Delsarte–Yudin bounds for 81 particles on the sphere S² with the flat-topped repulsion exp(−(r/0.6)⁴)

N = 81 classical particles lie on the unit sphere in ℝ³, and r is the chord between two. The energy E sums exp(−(r/0.6)⁴) over all 3240 pairs, and E₀ is its minimum. Particles may coincide.

Bounds are rounded outwards (lower ones down, upper ones up). Gaps and the slack on the trial come from the printed bounds, and shares of the slack are rounded so that they add up.

Write exp(−(r/0.6)⁴) as f(t), with t = x·y = 1 − r²/2. The zonal polynomials of S² are P₁ = t, P₂ = (3t² − 1)/2, P₃ = (5t³ − 3t)/2, P₄ = (35t⁴ − 30t² + 3)/8, P₅ = (63t⁵ − 70t³ + 15t)/8, … By the addition theorem, each structure factor S_k = 1 + (2/81) Σ_pairs P_k(t) is a sum of squares. For h = Σ c_k P_k,
E = 3280.5 c₀ − 40.5 h(1) + Σ_pairs (f − h) + 40.5 Σ_(k≥1) c_k S_k,
so E₀ ≥ 3280.5 c₀ − 40.5 h(1) if h ≤ f and c₁, c₂, … ≥ 0. Numerically f = 0.0798 + 0.215 P₁ + 0.287 P₂ + 0.281 P₃ + 0.212 P₄ + 0.111 P₅ + 0.0154 P₆ − 0.0481 P₇ − 0.0714 P₈ − 0.0623 P₉ + … The negative P₇ term rules out h = f.

Linear programs find h, and interval arithmetic proves h ≤ f. The dual optimum (uncertified) gives a particle w partners at each contact point t, and its first negative S_k shows the least degree worth trying next. Up to degree 2 nothing beats h = 0 noticeably.
degree | t (w) with w ≥ 0.01 | f(t) | lower bound | next S_k ≤ −0.002 (k ≤ 30) | seconds
3 | −0.583 (40), 0.557 (40) | <10⁻¹², 0.002 | 3 | S₄ = −29 | 0.06
4 | −1 (8.9), −0.3 (40.9), 0.668 (30.2) | <10⁻¹², <10⁻¹², 0.033 | 40 | S₅ = −31 | 0.07
5 | −0.785 (21.5), −0.044 (34.5), 0.707 (22.6), 1 (1.4) | <10⁻¹², <10⁻¹², 0.071, 1 | 121.5 | S₆ = −19 | 0.05
7 | −0.957 (6.1), −0.609 (21.5), 0.028 (28), 0.664 (21.4), 1 (2.9) | <10⁻¹², <10⁻¹², <10⁻¹², 0.031, 1 | 145.73 | S₁₀ = −11 | 0.05
10 | −1 (3.7), −0.724 (13.3), −0.509 (11.3), 0.033 (27.3), 0.664 (21.4), 1 (2.9) | <10⁻¹², <10⁻¹², <10⁻¹², <10⁻¹², 0.031, 1 | 145.90 | S₁₁ = −7.2 | 0.06
14 | −0.997 (4.1), −0.66 (21.3), −0.119 (11.2), 0.068 (19), 0.662 (21.5), 1 (3) | <10⁻¹², <10⁻¹², <10⁻¹², 2×10⁻¹², 0.029, 1 | 146.18 | S₁₅ = −0.11 | 0.07
30 | −0.998 (4.1), …, −0.106 (11.4), 0.071 (18.2), 0.662 (21.5), 1 (3) | <10⁻¹², …, <10⁻¹², 3×10⁻¹², 0.029, 1 | 146.19 | – | 0.1

The best of 300 descents puts the particles on 21 sites, to within r = 0.02: 1 site holding 5, 16 sites holding 4 and 4 sites holding 3. Between sites t runs from −1 to 0.758. Its S_k start 0.0096, 0.023, 0.037, 0.045, 0.077, 0.36, 1.5, 21, 2.3. Its verified energy gives 146.19 ≤ E₀ ≤ 153.65. Random positions average 258.4, so the correlation energy (the amount that the upper bound saves) is 104.8. Relative to the correlation energy, the gap is 144% at degree 3, 108% at 4, 31% at 5, 7.6% at 7, 7.4% at 10, 7.1% at 14 and 7.1% at 30.

A short certificate is exactly
h = 0.05669 + 0.1576 P₁ + 0.2191 P₂ + 0.2242 P₃ + 0.1786 P₄ + 0.1084 P₅ + 0.0455 P₆ + 0.0099 P₇,
with h ≤ f proved on 17 subintervals. It has h(1) = 0.99999 against f(1) = 1, so E₀ ≥ 145.47. Its slack on the trial is 8.18. From unrounded values, the S_k supply 30.9% of that, including S₂ (2.5%), S₃ (4.2%), S₄ (3.9%), S₅ (4.1%), S₆ (8.2%) and S₇ (7.3%). The table shares out the rest, assigning the trial's pairs to the nearest local minimum of f − h.
t | P₁, P₂, P₃, P₄, P₅, P₆, P₇ | f | h | pairs | share of slack
−0.955 | −0.955, 0.868, −0.745, 0.594, −0.425, 0.249, −0.078 | <10⁻¹² | −0.00007 | 204 | 0.5%
−0.609 | −0.609, 0.056, 0.349, −0.414, 0.175, 0.15, −0.319 | <10⁻¹² | −0.00008 | 834 | 1.8%
0.028 | 0.028, −0.499, −0.042, 0.372, 0.052, −0.307, −0.061 | <10⁻¹² | −0.00006 | 1189 | 10.4%
0.664 | 0.664, 0.161, −0.264, −0.428, −0.3, −0.009, 0.246 | 0.03067 | 0.03055 | 895 | 56.4%
1 | 1, 1, 1, 1, 1, 1, 1 | 1.00000 | 0.99999 | 118 | under 0.1%

The same h gives E₀ ≥ 0.028345N² − 0.499995N for every N.
N | lower | trial's sites × occupancy | upper
79 | 137.40 | 3×5 + 13×4 + 4×3 | 145.98
80 | 141.40 | 2×5 + 16×4 + 2×3 | 149.36
81 | 145.47 | 1×5 + 16×4 + 4×3 | 153.65
82 | 149.59 | 2×5 + 15×4 + 4×3 | 158.19
83 | 153.76 | 6×5 + 11×4 + 3×3 | 163.55

Must particles come close? If all pairs have r ≥ r₀, h ≤ f is only needed there, and degree 30 gives E ≥ 147.29 for r₀ = 0.05, E ≥ 153.25 for r₀ = 0.1 and E ≥ 175.5 for r₀ = 0.2. The last exceeds the upper bound, so every ground state has a pair with r < 0.2.